Anticommutation bounds for the XY model on an elongated triangular pyramid

With Pauli matrices X, Y, Z on 7 sites, H is the sum of
4XᵢXⱼ − YᵢYⱼ on i–j = 1–2, 1–3, 1–4, 1–7, 2–3, 2–5, 2–7, 3–6, 3–7, 4–5, 4–6, 5–6
Bound its lowest eigenvalue E₀.

Bounds, including those on the stars' eigenvalues, are rounded outwards (lower ones down, upper ones up). Percentages come from the printed bounds.

The 24 terms alone give E₀ ≥ −12×4 − 12×1 = −60. If strings P anticommute in pairs, (Σ cP)² = Σ c². Split H into such groups, and add up their minima:
  4X₁X₂ − Y₂Y₃ ≥ −√17
  −Y₁Y₂ + 4X₂X₇ ≥ −√17
  4X₁X₃ − Y₁Y₇ ≥ −√17
  −Y₁Y₃ + 4X₃X₇ ≥ −√17
  4X₁X₄ − Y₄Y₅ ≥ −√17
  −Y₁Y₄ + 4X₄X₆ ≥ −√17
  4X₁X₇ − Y₃Y₇ ≥ −√17
  4X₂X₃ − Y₂Y₅ ≥ −√17
  4X₂X₅ − Y₂Y₇ ≥ −√17
  4X₃X₆ − Y₄Y₆ ≥ −√17
  −Y₃Y₆ + 4X₅X₆ ≥ −√17
  4X₄X₅ − Y₅Y₆ ≥ −√17
So E₀ ≥ −12×√17 ≥ −49.478.

Or split H into stars, each with half of each of one site's bonds. Their lowest eigenvalues are at least −8.085 for {1,2,3} and −6.106 for {4,5,6,7}, so E₀ ≥ −48.679.

From above, take a stabilizer state with X₁X₂ = X₁X₄ = X₁X₇ = X₂X₃ = X₂X₅ = X₃X₆ = −1. Then X₃X₇ = X₁X₂·X₁X₇·X₂X₃ = −1, X₄X₅ = X₁X₂·X₁X₄·X₂X₅ = −1, X₅X₆ = X₂X₃·X₂X₅·X₃X₆ = −1, X₁X₃ = X₁X₂·X₂X₃ = +1 (frustrated), X₂X₇ = X₁X₂·X₁X₇ = +1 (frustrated) and X₄X₆ = X₁X₂·X₁X₄·X₂X₃·X₃X₆ = +1 (frustrated). The other 12 terms average 0, as each anticommutes with one of these (Y₁Y₂ with X₁X₄, Y₁Y₃ with X₁X₂, Y₁Y₄ with X₁X₂, Y₁Y₇ with X₁X₂, Y₂Y₃ with X₁X₂, Y₂Y₅ with X₁X₂, Y₂Y₇ with X₁X₂, Y₃Y₆ with X₂X₃, …). So E₀ ≤ −9×4 + 3×4 = −24.

Diagonalization certifies −25.75678 ≤ E₀ ≤ −25.75677. Relative to that upper bound, the groups are 92% off, the stars 89% and the stabilizer state 6.8%. A moment bound minimizes ⟨H⟩ requiring only ⟨O†O⟩ ≥ 0, for O in the span of 1 and:
  the 21 single Paulis (18 moments after symmetry): E₀ ≥ −37.594, 46% off
  the 24 terms, knowing only which anticommute (Lovász): E₀ ≥ −49.478, 92% off
  the terms, with their true products (49 moments): E₀ ≥ −27.050, 5.0% off
  + all strings on a site or bond (150 moments, 0.1 s): E₀ ≥ −26.371, 2.4% off
  + products of touching terms (210 moments, 0.4 s): E₀ ≥ −25.7608, 0.016% off
  + products of any two terms (331 moments, 3 s): E₀ ≥ −25.7568, <0.001% off

Uncertified means of each type of term:
term | Lovász | last relaxation | a ground state
XX | −0.970 | −0.456 | −0.456
YY | 0.243 | 0.322 | 0.322